Ground-state energy in 6 dimensions of jellium with the softened repulsion 1/√(r² + 1)

Identical classical particles lie in 6 dimensions at mean density 1, with the pair energy v(r) = 1/√(r² + 1). A uniform neutralizing background removes the k = 0 Fourier component. Bound e₀, the infimum of the energy per particle e over all periodic configurations, with any cell and any number of particles in it.

Bounds are rounded outwards (lower ones down, upper ones up). Gaps come from the printed bounds, and shares of the slack are rounded so that they add up.

The potential is a mixture of Gaussians, v = ∫ exp(−τr²) dμ with dμ = τ^(−1/2) exp(−τ) dτ/√π. Each is positive and has a positive transform, so it contributes at least the larger of 0 and [(π/τ)³ − 1]/2, before the background is subtracted. So split v at τ = π into the narrow part s and the wide part w, with ŵ(k) = ∫₀^π (π/τ)³ exp(−π²k²/τ) dμ. Poisson summation gives
e = b + ½ Σ n s(r) + ½ Σ m ŵ(k),
where n is the mean number of partners at distance r, m ≥ 0 is the Bragg intensity at |k| > 0 (1 for each reciprocal vector of a lattice), and transforms use exp(−2πik·x). Both sums are nonnegative, as in Onsager's argument, so e₀ ≥ b = [−ŝ(0) − w(0)]/2 ≈ (−0.0069881 − 0.9878111)/2, which rounds down to −0.4973996.

The lowest six of 8 crystals, with both sums taken over all shells and their tails bounded:
crystal | first two r (n) | ½ Σ n s | first two k (m) | ½ Σ m ŵ | e, at most
E₆* | 1.265 (54), 1.55 (72) | 0.000960 | 1.29 (72), 1.825 (270) | 0.003911 | −0.492528
E₆ | 1.29 (72), 1.825 (270) | 0.0009537 | 1.265 (54), 1.55 (72) | 0.0040408 | −0.492405
D₆⁺ | 1.225 (32), 1.414 (60) | 0.000999 | 1.225 (32), 1.414 (60) | 0.004358 | −0.492042
D₆* | 1.122 (12), 1.375 (64) | 0.001082 | 1.26 (60), 1.782 (252) | 0.004561 | −0.491756
D₆ | 1.26 (60), 1.782 (252) | 0.001050 | 1.122 (12), 1.375 (64) | 0.005429 | −0.490920
A₆* | 1.089 (14), 1.406 (42) | 0.001278 | 1.203 (42), 1.701 (210) | 0.005981 | −0.490140

The sums can't both be small. For any radial Schwartz function g, Σ n g(r) − Σ m ĝ(k) = ĝ(0) − g(0), so g ≤ s and ĝ ≥ −ŵ give Cohn and Kumar's bound e₀ ≥ b + [ĝ(0) − g(0)]/2. One shell, the same in r and k, satisfies this identity for every cubic in x = πr² times e⁻ˣ if 2x² − 15x + 20 = 0 and n = m = eˣ/((2/3)x − 1). The larger root is x = 5.766, so r = 1.3547 and n = 112.2. A cubic can thus gain at most (112.2/2)(1.446×10⁻⁵ + 5.314×10⁻⁵), which rounds up to 0.00380. With x = πr² and y = πk², the transform takes x, x², x³ times e⁻ˣ to 3 − y, 12 − 8y + y², 60 − 60y + 15y² − y³ times e⁻ʸ. So
g = (−0.0131 − 0.00104x + 0.00204x² − 0.000232x³) e⁻ˣ has
ĝ = (−0.00566 − 0.00136y − 0.00144y² + 0.000232y³) e⁻ʸ.
Interval arithmetic proves both inequalities for this pair, which gains 0.00372: e₀ ≥ −0.4937.

Optimized polynomials, verified in the same way. Gaps are relative to the correlation energy, 0.4925, by which the upper bound undercuts the 0 of uncorrelated particles. The shells (uncertified) are the first with a weight over 0.001 in the relaxed optimum, the cheapest n, m ≥ 0 that obey Poisson's formula to that degree. No configuration need have them.
degree | r (n) | k (m) | lower bound | gap | seconds
3 | 1.355 (112) | 1.355 (112) | −0.49361 | 0.22% | 0.05
7 | 1.321 (89), 2 (670) | 1.321 (89), 2 (670) | −0.493075 | 0.11% | 0.07
11 | 1.316 (86.1), 1.957 (518) | 1.317 (86.1), 1.957 (518) | −0.493003 | 0.096% | 0.09
19 | 1.315 (85.3), 1.943 (470) | 1.315 (85.3), 1.943 (470) | −0.492983 | 0.092% | 0.1
31 | 1.315 (85.3), 1.942 (467) | 1.315 (85.3), 1.942 (467) | −0.492982 | 0.092% | 0.2
So −0.492982 ≤ e₀ ≤ −0.492528.

On the E₆* crystal, the slack n (s − g)/2 or m (ŵ + ĝ)/2 of the last g is shared as 17.4% at r = 1.265, 51.7% at r = 1.55, 1.6% at r = 2.001, 8.7% at k = 1.29, 14.6% at k = 1.825, 3.1% at k = 2.235 and 2.9% farther out.